Relaxation rate of a birth–death process with division

A count n = 0, 1, 2, … rises by one at rate b(n) = 2 + 4n (inflow + division) and falls by one at rate d(n) = 0.2n(n − 1)(n − 2) + 0.25n(n + 6) (three-body loss + recombination with an excess partner). Bound the generator's gap Δ, with no cut-off on n.

Bounds are rounded outwards (lower ones down, upper ones up), and the constant B in Hardy's inequality is rounded up. Percentages come from the printed bounds.

For any observable f, the differences f(n+1) − f(n) decay under a tridiagonal matrix whose row n is −d(n), a(n) = b(n) + d(n+1), −b(n+1). Constants drop out, so its lowest level is Δ. A positive trial vector with successive ratios v(n) gives Chen's Barta-type bound Δ ≥ inf κ(n), κ = a(n) − d(n)/v(n−1) − b(n+1)v(n).
With v = 1, κ = 0.6n² − 0.1n − 2.25, and runs −2.25, −1.75, −0.05, 2.85, 6.95, 12.25, …. Its least value is at n = 0, and gives no bound.

From π(n+1)/π(n) = b(n)/d(n+1), the equilibrium π runs 0.094, 0.107, 0.161, 0.202, 0.192, 0.134, 0.070, 0.028, 0.0089, 0.0022, …, with median 3. Hardy's inequality gives Δ ≥ 1/(4B), where B is the largest product of a tail's probability and the resistance Σ1/(πb) between it and the median. From the unrounded π, the largest on each side are 0.0939 × 7.50 for n ≤ 0 and 0.244 × 0.643 for n ≥ 5. So Δ ≥ 1/(4 × 0.705) ≥ 0.354.

To force κ ≥ x, take p(n) = b(n+1)v(n) from the pivots p(n) = a(n) − x − b(n)d(n)/p(n−1):
n | b | d | a | p at x = 1.49, rounded down | at 1.51, up
0 | 2 | 0 | 3.75 | 2.26 | 2.24
1 | 6 | 1.75 | 10 | 3.86 | 3.81
2 | 10 | 4 | 17.95 | 6.09 | 5.95
3 | 14 | 7.95 | 28.8 | 9.03 | 8.59
4 | 18 | 14.8 | 43.75 | 12.7 | 11.3
5 | 22 | 25.75 | 64 | 17.9 | 12.4
6 | 26 | 42 | 90.75 | 28.2 | 1.18
7 | 30 | 64.75 | 125.2 | 54.8 | −1522
8 | 34 | 95.2 | 168.55 | – | –
As p(7) ≥ b(8), continue with v = 1. Then κ(8 + j) − 1.49 ≥ 0.6j² + 9.5j + 33.86 ≥ 0, so Δ ≥ 1.49. The pivot −1522 shows that a finite block has a level at or below 1.51, so Δ ≤ 1.51.

The same two tests, with x optimized:
pivots kept | tail v | Δ ≥ | Δ ≤ | width over the best upper bound | seconds
2 | 1 | none | 2.38 | – | 0.04
3 | 1 | none | 1.89 | – | 0.04
5 | 1 | 1.28 | 1.569 | 19% | 0.04
6 | 1 | 1.457 | 1.525 | 4.5% | 0.05
8 | 1 | 1.4974 | 1.5008 | 0.23% | 0.04
9 | 1 | 1.49866 | 1.49927 | 0.041% | 0.05
11 | 1 | 1.49887 | 1.49889 | 0.0013% | 0.04

So 1.49887 ≤ Δ ≤ 1.49889, a width of 0.0013% of the upper bound. Hardy reaches 24% of that bound. The test function n has ⟨b⟩/Var n ≈ 14.75/3.541, about 2.78 times that bound (uncertified).